Ring puckering of 2-indanone

Let x measure the puckering of the five-membered ring in 2-indanone (SMILES O=C1Cc2ccccc2C1), as mass-weighted distance from planarity along a relaxed path, in units of 2.4 √u Å. In cm⁻¹, on the whole line,

H = −2.93 d²/dx² + V, V = 91.9x² + 56x⁴.

V was fitted to MP2/def2-TZVP energies for |x| ≤ 1.6 (rms error 2 cm⁻¹); the rounded numbers define H. Bound the lowest even and odd levels, E₀ and E₁, and their difference δ. All claims are about this model, not about experiment.

Bounds, including derived ones and any figure marked "at most", are rounded outwards (lower ones down, upper ones up). Widths, ratios and the percentage come from the printed numbers.

V has a single minimum, at x = 0, with harmonic quantum 32.82. A tangent to V as a function of x² is an oscillator that lies under it:

V ≈ −0.3584 + 100.86x² + 56(x² − 0.08)².

Dropping the last term gives E₀ ≥ 16.832, from −0.3584 + √(2.93·100.86). That falls short of the best upper bound below by 4.2% of the zero-point energy, 17.56. The tangent at x² = 0.2 gives E₁ ≥ 52.660, from −2.2400 + 3√(2.93·114.3).

Bazley and Fox keep part of what was dropped: R² ≥ RPR for any projector P. For that take

V = −37.6544 + 183.74x² + 56(x² − 0.82)².

Its oscillator has states |n⟩ at −37.6544 + 23.2025(2n + 1), and R = x² − 0.82 has ⟨n|R|n⟩ = 0.06314(2n + 1) − 0.82 and ⟨n + 2|R|n⟩ = 0.06314√((n + 1)(n + 2)). The rest of V is 56R². With P on the first N states of a given parity, only finitely many levels move. For N = 1, R|0⟩ = −0.7569|0⟩ + 0.08929|2⟩, so the even block is

[17.627, −3.785; −3.785, 78.805],

with lowest eigenvalue at least 17.39; the first unmoved even level is 171.2. The smaller of the two bounds E₀, and is already above the tangent bound. Upper ends in the table are Ritz values in the same N + 1 states.

N | E₀ | E₁ | δ | width/final δ | time
1 | [17.39, 17.57] | [53.80, 54.66] | [36.2, 37.3] | 0.030 | 6 ms
2 | [17.544, 17.565] | [54.581, 54.637] | [37.016, 37.093] | 0.0021 | 8 ms
3 | [17.563501, 17.563557] | [54.6336, 54.6347] | [37.0700, 37.0712] | 3.2×10⁻⁵ | 7 ms
4 | [17.563532, 17.563554] | [54.634541, 54.634622] | [37.07098, 37.07109] | 3.0×10⁻⁶ | 8 ms
5 | [17.56355287, 17.56355318] | [54.6346140, 54.6346194] | [37.071060, 37.071067] | 1.9×10⁻⁷ | 9 ms

The two brackets separate at N = 1. At N = 2 the lower bound on E₀ is off by at most 0.020 and the upper one by at most 0.0015. The last row also gives E₂ in [95.18186, 95.18199] and E₃ in [138.55594, 138.55605]. So the fundamental of 2-indanone is 1.130 times the harmonic one, and the next spacing, in [40.54724, 40.54738], is provably larger than δ.

With the same V and other masses, and R chosen afresh for each:

change | kinetic coefficient | N | E₀ | δ | lower end/37.071060
D for H throughout | 2.48 | 5 | [16.0832, 16.0833] | [33.843, 33.844] | 0.913
T for H throughout | 2.18 | 5 | [15.0276, 15.0277] | [31.550, 31.551] | 0.851

Gaps and ratios use the printed bounds unless stated. Intermediate decimals and uncertified values are each rounded from full precision. The final bounds are the row N = 5, and the worked block is the row N = 1.